Grand potential of free fermions on the corner-sharing octahedral lattice with two types of bond at T = 1

The infinite corner-sharing octahedral lattice has sites A, B and C in each cell (r₁,r₂,r₃). With a bare letter meaning cell 0, the bonds of type 1 are the translates of A–B(−1,0,0), A–B(0,0,−1), A–C(0,−1,0), A–C(0,0,−1), B–C(1,0,0) and B–C(0,−1,0); those of type 2 are the translates of A–B, A–B(−1,0,−1), A–C, A–C(0,−1,−1), B–C and B–C(1,−1,0). Spinless fermions hop with the one-particle matrix h, whose elements are −1 on type 1 and −2 on type 2, with site energies 1 on A and −1 on B, C measured from the chemical potential. With Boltzmann's constant 1, bound W = −1/6 − T ln 2 − Ω, where Ω is the grand potential per site.

Bounds are rounded outwards (lower ones down, upper ones up), and the gaps between them come from the printed numbers.

Over h's eigenvalues ε, Ω = ⟨ε⟩/2 − T⟨ln 2cosh(ε/2T)⟩. So W is the mean of g(x) = ln cosh((1/2)√x) over the spectrum of x = h². As a sum of T ln(1 + x/ν²) over Matsubara frequencies ν, g has derivatives of alternating sign. The largest absolute row sum of h is 13, so x ≤ 169.

Summing the squares in a row of hᵏ gives the diagonal of h²ᵏ.
At A, h²: 4×2² + 5×1² = 21; h⁴: 21² + 2×8² + 4×5² + 16×4² + 8×2² + 8×1² = 965; h⁶: 4×91² + 4×68² + 35² + 4×28² + 8×23² + 4×22² + 10×20² + 2×18² + 4×16² + 4×13² + 8×10² + 20×8² + 4×7² + 8×4² + 10×2² + 12×1² = 70953.
At B and C, h²: 4×2² + 5×1² = 21; h⁴: 21² + 2×9² + 2×8² + 2×6² + 2×5² + 14×4² + 8×2² + 8×1² = 1117.

For k = 0, 1, …, the moments mₖ = ⟨xᵏ⟩ begin 1, 21, 3199/3, 83113, 24296671/3, 2658263683/3, 310848883963/3. The means of (169 − x)xᵏ begin 148, 7448/3, 291292/3, 17841620/3, 482624572, 46132559488.

A Gauss, Radau or Lobatto rule replaces the spectrum by a few weighted nodes with the same moments up to order K, fixing none, one or both ends of x's range as nodes. The others are the roots of a polynomial that is orthogonal under the weight which vanishes at those ends. The rule integrates a Hermite interpolant of g, whose remainder has one sign, so rules with a node at 0 give lower bounds and the others upper bounds.
K = 1: Lobatto gives (148/169) g(0) + (21/169) g(169), so W ≥ 0.721.
   Gauss gives g(21), so W ≤ 1.609.
K = 2: Radau gives (268/457) g(0) + (189/457) g(457/9), so W ≥ 1.187.
   Radau gives 0.972244 g(1862/111) + 0.02776 g(169) ≈ 1.3332 + 0.1612, so W ≤ 1.495.
K = 3: Lobatto gives 0.5001 g(0) + 0.4887 g(39.11) + 0.01116 g(169) ≈ 0 + 1.190 + 0.065, so W ≥ 1.255.
   Gauss, from the roots of 1407x² − 136620x + 1368689, gives 0.8702 g(11.34) + 0.1298 g(85.76) ≈ 0.892 + 0.511, so W ≤ 1.403.
K = 4: Radau, from the roots of x² − 133.897x + 2841.24, gives 0.3857 g(0) + 0.55564 g(26.441) + 0.058706 g(107.46) ≈ 0 + 1.0467 + 0.2636, so W ≥ 1.310.
   Radau, from the roots of x² − 77.88x + 650.3, gives 0.81346 g(9.512) + 0.18148 g(68.37) + 0.0050604 g(169) ≈ 0.727 + 0.625 + 0.029, so W ≤ 1.381.

Gaps are relative to the last row's midpoint, W ≈ 1.34, and some odd K are skipped.
K | W ≥ | W ≤ | gap/W
5 | 1.321 | 1.358 | 2.8%
6 | 1.332 | 1.352 | 1.5%
7 | 1.335 | 1.346 | 0.82%
8 | 1.3383 | 1.3440 | 0.43%
10 | 1.3400 | 1.3418 | 0.13%
12 | 1.34051 | 1.34106 | 0.041%
14 | 1.34067 | 1.34085 | 0.013%
These rules and 14 exact moments took 0.5 s. The high-temperature series begins with about 2.625 − 5.554 + 28.86 − 213.4 ≈ −187.5, with growing terms. Over a range of T, K = 8 gives:
T | W ≥ | W ≤
4 | 0.589143 | 0.589144
2 | 0.96708 | 0.96719
1 | 1.3383 | 1.3440
1/2 | 1.586 | 1.623
1/4 | 1.717 | 1.791

The derivatives of ½√x tanh(√x/2T) and of √x alternate too. At K = 14, the first gives the energy −1.9797 ≤ ⟨H − μN⟩ ≤ −1.9782 per site, hence for the entropy s = (⟨H − μN⟩ − Ω)/T, 0.2207 ≤ s ≤ 0.2225. The second gives −2.104 ≤ Ω ≤ −2.055 at T = 0.